Eight impenetrable particles of unequal masses

Point particles of masses 2, 2, 4, 4, 3, 1, 3 and 2 keep that order in a hard box of length 1. H = −Σ(1/mᵢ)∂ᵢ², and ψ vanishes at every contact, so this is a billiard in an 8-simplex. Bound its ground energy E, in units of π².

Bounds are rounded outwards (lower ones down, upper ones up). Percentages come from the printed bounds.

Equal masses m are free fermions with E = 204/m, and adding mass lowers E, so 51 ≤ E ≤ 204.

Let s₀, …, s₈ be the gaps. Their product φ is positive, and its local energy Hφ/φ, whose minimum is a lower bound (Barta), is 1/(s₀s₁) + 1/(s₁s₂) + 1/(2s₂s₃) + 1/(2s₃s₄) + 2/(3s₄s₅) + 2/(s₅s₆) + 2/(3s₆s₇) + 1/(s₇s₈). Apply AM–GM with the weights (7, 5, 4, 4, 4, 8, 3, 7)/42. The resulting monomial is least at s = (7, 12, 9, 8, 8, 12, 11, 10, 7)/84, so π²E ≥ 8×42³/(7¹⁴·8²⁴·9¹²·10¹⁵·11¹¹·12²⁸·14¹⁴·16⁸)^(1/42), or E ≥ 55.89.

Dropping the kinetic energy of every (k + 1)-th particle turns it into a wall that may stand anywhere. A block between walls costs e/length², and by Hölder the blocks together cost at least (Σ∛e)³. Unequal blocks are triangles and tetrahedra, certified by finite elements. Their e and all cube roots are rounded down.

k | frozen particles | blocks' masses and e | cost
1 | 1, 3, 5, 7 | (2) 1/2; (4) 1/4; (1) 1; (2) 1/2 | (0.793 + 0.629 + 1 + 0.793)³ ≥ 33.23
1 | 2, 4, 6, 8 | (2) 1/2; (4) 1/4; (3) 1/3; (3) 1/3 | (0.793 + 0.629 + 0.693 + 0.693)³ ≥ 22.14
2 | 1, 4, 7 | (2, 4) 1.821; (3, 1) 3.111; (2) 1/2 | (1.221 + 1.459 + 0.793)³ ≥ 41.89
2 | 2, 5, 8 | (2) 1/2; (4, 4) 5/4; (1, 3) 3.111 | (0.793 + 1.077 + 1.459)³ ≥ 36.89
2 | 3, 6 | (2, 2) 5/2; (4, 3) 1.450; (3, 2) 2.062 | (1.357 + 1.131 + 1.272)³ ≥ 53.15
3 | 1, 5 | (2, 4, 4) 4.581; (1, 3, 2) 8.346 | (1.660 + 2.028)³ ≥ 50.16
3 | 2, 6 | (2) 1/2; (4, 4, 3) 3.888; (3, 2) 2.062 | (0.793 + 1.572 + 1.272)³ ≥ 48.10
3 | 3, 7 | (2, 2) 5/2; (4, 3, 1) 6.752; (2) 1/2 | (1.357 + 1.890 + 0.793)³ ≥ 65.93
3 | 4, 8 | (2, 2, 4) 5.629; (3, 1, 3) 7.028 | (1.778 + 1.915)³ ≥ 50.36

Each particle moves in k of its k + 1 rows, so E ≥ 33.23 + 22.14 ≥ 55.37, E ≥ (41.89 + 36.89 + 53.15)/2 ≥ 65.96 and E ≥ (50.16 + 48.10 + 65.93 + 50.36)/3 ≥ 71.51. From above, try Πsᵃ, with a power a for each gap.

gap | adjacent Σ1/m | a | Σ(1/m)/(2a − 1) | mean s
s₀ | 1/2 | 5/4 | 1/3 | 3.5/35 = 0.100
s₁ | 1/2 + 1/2 = 1 | 3/2 | 1/2 | 4/35 = 0.114
s₂ | 1/2 + 1/4 = 3/4 | 3/2 | 3/8 | 4/35 = 0.114
s₃ | 1/4 + 1/4 = 1/2 | 5/4 | 1/3 | 3.5/35 = 0.100
s₄ | 1/4 + 1/3 = 7/12 | 5/4 | 7/18 | 3.5/35 = 0.100
s₅ | 1/3 + 1 = 4/3 | 7/4 | 8/15 | 4.5/35 = 0.129
s₆ | 1 + 1/3 = 4/3 | 7/4 | 8/15 | 4.5/35 = 0.129
s₇ | 1/3 + 1/2 = 5/6 | 3/2 | 5/12 | 4/35 = 0.114
s₈ | 1/2 | 5/4 | 1/3 | 3.5/35 = 0.100

With Σ(2a + 1) = 35 and the fourth column's sum, Dirichlet's integral gives π²E ≤ 34×33×(1349/360)/4. A polynomial factor improves on it:

degree | terms | E ≤ | excess over 71.51 | time
0 | 1 | 106.5 | 49% | 10 ms
1 | 9 | 106.0 | 48% | 10 ms
2 | 45 | 97.47 | 36% | 20 ms
3 | 165 | 95.67 | 34% | 60 ms

So 71.51 ≤ E ≤ 95.67, where the lower bound is that of k = 3. The last trial state has the mean gaps (0.095, 0.119, 0.110, 0.097, 0.102, 0.134, 0.134, 0.114, 0.095).